From DQG towards DQG+T1+T2, one inequality at a time: oxirene (C₂H₂O) with C–O at 2.1 Å, (6e, 6o)

The model geometry is planar C2v, with these bond lengths in Å: C1–C2 1.27; each C–O 1.48; C1–H1, C2–H2 1.08. Angle: H1–C1–C2 162°. From there C1–O and C2–O are set to 2.1 Å, with the other exactly given coordinates fixed. H is the Coulomb Hamiltonian of 6 electrons in the 6 natural orbitals of a ¹A₁ CASSCF/def2-SVP solution, with 8 inner orbitals (5 a₁, 1 b₁, 2 b₂) kept full. This finite model is defined by its integrals in double precision, and its lower bounds say nothing about the continuum.

Orbitals (C2v labels; main atomic weights):
1 (b₁): π(C1–C2); C 2p 100%
2 (b₂): on O; O 2p 87%, C 2p 12%
3 (a₁): σ(C–O); C 2p 64%, O 2p 32%
4 (a₁): σ*(C–O); O 2p 67%, C 2p 29%
5 (b₂): mixed; C 2p 72%, O 2p 14%
6 (a₂): π*(C1–C2); C 2p 100%

The determinant Φ with occupations |222000⟩ lies at −151.3355 hartree. E is H's lowest singlet eigenvalue, in millihartree (mEh) from there, and −E will be called the correlation energy. Starting from the DQG lower bound, how much does each short violated inequality of type T1 or T2 buy?

Energy bounds are rounded outwards (lower ones down, upper ones up). The gaps and percentages that follow come from the printed numbers.

⟨H⟩ is linear in the one- and two-electron density matrices (the moments), so its minimum under conditions that every state obeys is a lower bound, here certified in interval arithmetic. The minimizing moments are called the optimum. With annihilators a, occupations n = a†a and their total N, ⟨B†B⟩ ≥ 0 for any linear combination B of monomials aa (D), a†a† (Q) or a†a (G). For aaa (T1) or a†aa (T2), the three-electron terms cancel in ⟨B†B + BB†⟩ ≥ 0. The moments are spin-invariant, and obey the sum rules ⟨X(N − 6)⟩ = ⟨XS_z⟩ = 0 for X = 1 or a†a.

Full CI (52 ¹A₁ functions) gives a state Ψ with the leading weights |222000⟩ 0.830, |211110⟩ 0.059, |022002⟩ 0.026, |220200⟩ 0.023, |202200⟩ 0.014, |121011⟩ 0.013 and occupations 1.920, 1.870, 1.844, 0.160, 0.126, 0.080. Ψ proves E ≤ −148.58 and is numerically exact, so a lower bound's gap to that is its own slack. DQG gives E ≥ −170.40, a gap of 15% of the correlation energy, and DQG+T1+T2 gives E ≥ −151.14 (1.7%, in 0.2 s). Each step below finds a few monomials that expose a violation in the last optimum, imposes the condition on all their combinations (a small block of its matrix), and minimizes again. Progress is given as a share of the way from DQG to DQG+T1+T2. Moments are uncertified, and those of the DQG optimum include the occupations 1.895, 1.828, 1.820, 0.219, 0.140, 0.098.

Step 1. The optimum violates T2 on orbitals 1 [π(C1–C2)], 2 [on O] and 5 [mixed]. Take B₁ = a†₁↓a₂↑a₁↑ and B₂ = a†₅↓a₅↑a₂↑ (braces are anticommutators).
rounded mean of | Ψ | DQG
{B₁†, B₁} = n₁↑(1−n₁↓)n₂↑ + (1−n₁↑)n₁↓(1−n₂↑) = n₁↓ − n₁↑n₁↓ + n₁↑n₂↑ − n₁↓n₂↑ | 0.007 | 0.006
{B₂†, B₂} = n₂↑n₅↑(1−n₅↓) + (1−n₂↑)(1−n₅↑)n₅↓ | 0.017 | −0.004
{B₁†, B₂} = −[n₂↑ + (1−n₂↑)]a†₁↑a†₅↓a₅↑a₁↓ = −a†₁↑a†₅↓a₅↑a₁↓ | −0.002 | −0.014
The last column's −0.004 for B₂ is already impossible, and the cross term makes it worse. For B = B₁ + B₂, ⟨B†B + BB†⟩ = 0.006 − 0.004 − 2×0.014 = −0.026, against 0.020 in Ψ. Then E ≥ −169.68, up by 0.72, and 3.7% of the way.

Step 2. The optimum violates T2 on orbitals 1 [π(C1–C2)], 3 [σ(C–O)] and 4 [σ*(C–O)]. For B = a†₁↓a₄↑a₃↑, {B†, B} = (1−n₁↓)n₃↑n₄↑ + n₁↓(1−n₃↑)(1−n₄↑) = n₁↓ − n₁↓n₃↑ − n₁↓n₄↑ + n₃↑n₄↑ has the mean 0.015 in Ψ, but −0.013 in that optimum. Then E ≥ −169.62, up by 0.06, and 4.0% of the way.

Step 3. The optimum violates T1 on orbitals 1 [π(C1–C2)], 3 [σ(C–O)] and 6 [π*(C1–C2)]. Take B₁ = a₆↓a₃↑a₁↑ and B₂ = a₆↑a₃↓a₁↑.
rounded mean of | Ψ | after step 2
{B₁†, B₁} = n₁↑n₃↑n₆↓ + (1−n₁↑)(1−n₃↑)(1−n₆↓) = 1 − n₁↑ − n₃↑ − n₆↓ + n₁↑n₃↑ + n₁↑n₆↓ + n₃↑n₆↓ | 0.005 | 0.005
{B₂†, B₂} = n₁↑n₃↓n₆↑ + (1−n₁↑)(1−n₃↓)(1−n₆↑) | 0.002 | −0.003
{B₁†, B₂} = [n₁↑ + (1−n₁↑)]a†₃↑a†₆↓a₆↑a₃↓ = a†₃↑a†₆↓a₆↑a₃↓ | 0.002 | 0.011
The last column's −0.003 for B₂ is already impossible, and the cross term makes it worse. For B = B₁ − B₂, ⟨B†B + BB†⟩ = 0.005 − 0.003 − 2×0.011 = −0.020, against 0.003 in Ψ. Then E ≥ −169.35, up by 0.27, and 5.5% of the way.

Step 4. The optimum violates T2 on orbitals 3 [σ(C–O)], 4 [σ*(C–O)] and 5 [mixed]. Take B₁ = a†₃↓a₅↑a₄↑, B₂ = a†₄↓a₅↑a₃↑ and B₃ = a†₄↓a₅↑a₄↑.
rounded mean of | Ψ | after step 3
{B₁†, B₁} = (1−n₃↓)n₄↑n₅↑ + n₃↓(1−n₄↑)(1−n₅↑) = n₃↓ − n₃↓n₄↑ − n₃↓n₅↑ + n₄↑n₅↑ | 0.865 | 0.878
{B₂†, B₂} = n₃↑(1−n₄↓)n₅↑ + (1−n₃↑)n₄↓(1−n₅↑) | 0.035 | 0.034
{B₃†, B₃} = n₄↑(1−n₄↓)n₅↑ + (1−n₄↑)n₄↓(1−n₅↑) | 0.014 | 0.019
{B₁†, B₂} = −[n₅↑ + (1−n₅↑)]a†₄↑a†₄↓a₃↓a₃↑ = −a†₄↑a†₄↓a₃↓a₃↑ | 0.150 | 0.182
{B₁†, B₃} = −[n₄↑n₅↑ − (1−n₄↑)(1−n₅↑)]a†₄↓a₃↓ = (1 − n₄↑ − n₅↑)a†₄↓a₃↓ | 0.012 | 0.018
{B₂†, B₃} = [(1−n₄↓)n₅↑ − n₄↓(1−n₅↑)]a†₃↑a₄↑ = −(n₄↓ − n₅↑)a†₃↑a₄↑ | 0.008 | 0.022
For B = B₁ − 4B₂ + 2B₃, the last column gives ⟨B†B + BB†⟩ = 0.878 + 16×0.034 + 4×0.019 − 8×0.182 + 4×0.018 − 16×0.022 = −0.238, against 0.201 in Ψ. Then E ≥ −168.62, up by 0.73, and 9.2% of the way.

Step 5. The optimum violates T1 on orbitals 2 [on O], 3 [σ(C–O)] and 4 [σ*(C–O)]. Take B₁ = a₄↑a₂↓a₂↑ and B₂ = a₄↑a₃↓a₃↑.
rounded mean of | Ψ | after step 4
{B₁†, B₁} = n₂↑n₂↓n₄↑ + (1−n₂↑)(1−n₂↓)(1−n₄↑) = 1 − n₂↑ − n₂↓ − n₄↑ + n₂↑n₂↓ + n₂↑n₄↑ + n₂↓n₄↑ | 0.034 | 0.031
{B₂†, B₂} = n₃↑n₃↓n₄↑ + (1−n₃↑)(1−n₃↓)(1−n₄↑) | 0.024 | 0.010
{B₁†, B₂} = [n₄↑ + (1−n₄↑)]a†₂↑a†₂↓a₃↓a₃↑ = a†₂↑a†₂↓a₃↓a₃↑ | 0.027 | 0.029
In the last column the cross term's size exceeds the Cauchy–Schwarz limit √(0.031×0.010) = 0.018. For B = B₁ − B₂, ⟨B†B + BB†⟩ = 0.031 + 0.010 − 2×0.029 = −0.017, against 0.004 in Ψ. Then E ≥ −168.49, up by 0.13, and 9.9% of the way.

Step 6. The optimum violates T2 on orbitals 1 [π(C1–C2)], 2 [on O], 4 [σ*(C–O)] and 6 [π*(C1–C2)]. Take B₁ = a†₆↓a₆↑a₄↑ and B₂ = a†₂↓a₆↑a₁↑.
rounded mean of | Ψ | after step 5
{B₁†, B₁} = n₄↑n₆↑(1−n₆↓) + (1−n₄↑)(1−n₆↑)n₆↓ = n₆↓ + n₄↑n₆↑ − n₄↑n₆↓ − n₆↑n₆↓ | 0.007 | 0.016
{B₂†, B₂} = n₁↑(1−n₂↓)n₆↑ + (1−n₁↑)n₂↓(1−n₆↑) | 0.001 | −0.002
{B₁†, B₂} = [n₆↑ + (1−n₆↑)]a†₂↓a†₄↑a₆↓a₁↑ = a†₂↓a†₄↑a₆↓a₁↑ | 0.000 | 0.012
The last column's −0.002 for B₂ is already impossible, and the cross term makes it worse. For B = B₁ − 2B₂, ⟨B†B + BB†⟩ = 0.016 − 4×0.002 − 4×0.012 = −0.040, against 0.011 in Ψ. Then E ≥ −168.26, up by 0.23, and 11% of the way.

Step 7. The optimum violates T1 on orbitals 1 [π(C1–C2)], 5 [mixed] and 6 [π*(C1–C2)]. Take B₁ = a₆↑a₅↑a₁↓ and B₂ = a₆↑a₅↓a₁↑.
rounded mean of | Ψ | after step 6
{B₁†, B₁} = n₁↓n₅↑n₆↑ + (1−n₁↓)(1−n₅↑)(1−n₆↑) = 1 − n₁↓ − n₅↑ − n₆↑ + n₁↓n₅↑ + n₁↓n₆↑ + n₅↑n₆↑ | 0.005 | 0.005
{B₂†, B₂} = n₁↑n₅↓n₆↑ + (1−n₁↑)(1−n₅↓)(1−n₆↑) | 0.002 | 0.001
{B₁†, B₂} = [n₆↑ + (1−n₆↑)]a†₁↓a†₅↑a₅↓a₁↑ = a†₁↓a†₅↑a₅↓a₁↑ | 0.002 | 0.009
In the last column the cross term's size exceeds the Cauchy–Schwarz limit √(0.005×0.001) = 0.002. For B = B₁ − B₂, ⟨B†B + BB†⟩ = 0.005 + 0.001 − 2×0.009 = −0.012, against 0.003 in Ψ. Then E ≥ −168.11, up by 0.15, and 12% of the way.

Step 8. The optimum violates T1 on orbitals 1 [π(C1–C2)], 3 [σ(C–O)], 4 [σ*(C–O)], 5 [mixed] and 6 [π*(C1–C2)]. Take B₁ = a₅↑a₄↑a₁↑ and B₂ = a₆↑a₄↑a₃↑.
rounded mean of | Ψ | after step 7
{B₁†, B₁} = n₁↑n₄↑n₅↑ + (1−n₁↑)(1−n₄↑)(1−n₅↑) = 1 − n₁↑ − n₄↑ − n₅↑ + n₁↑n₄↑ + n₁↑n₅↑ + n₄↑n₅↑ | 0.044 | 0.053
{B₂†, B₂} = n₃↑n₄↑n₆↑ + (1−n₃↑)(1−n₄↑)(1−n₆↑) | 0.017 | 0.008
{B₁†, B₂} = [n₄↑ + (1−n₄↑)]a†₁↑a†₅↑a₆↑a₃↑ = a†₁↑a†₅↑a₆↑a₃↑ | 0.019 | 0.031
In the last column the cross term's size exceeds the Cauchy–Schwarz limit √(0.053×0.008) = 0.021. For B = B₁ − 2B₂, ⟨B†B + BB†⟩ = 0.053 + 4×0.008 − 4×0.031 = −0.039, against 0.036 in Ψ. Then E ≥ −167.77, up by 0.34, and 14% of the way.

Some later steps, taken in the same way:
step | type | the block's lowest eigenvalue | E ≥ | of the way | gap over −E
10 | T2 | −0.0055 | −167.37 | 16% | 13%
15 | T2 | −0.0045 | −166.20 | 22% | 12%
20 | T1 | −0.0026 | −165.70 | 24% | 12%
30 | T1 | −0.0024 | −163.29 | 37% | 9.9%
40 | T1 | −0.0018 | −162.20 | 43% | 9.2%

At step 10, withdrawing the block of step 1, 2, 3, 4, 5, 6, 7 or 8 would cost under 0.01, under 0.01, 0.41, 1.07, 0.02, 0.09, 0.38 or 0.42 mEh. After step 40, the whole matrices still have an eigenvalue of −0.013 in T1 and −0.020 in T2.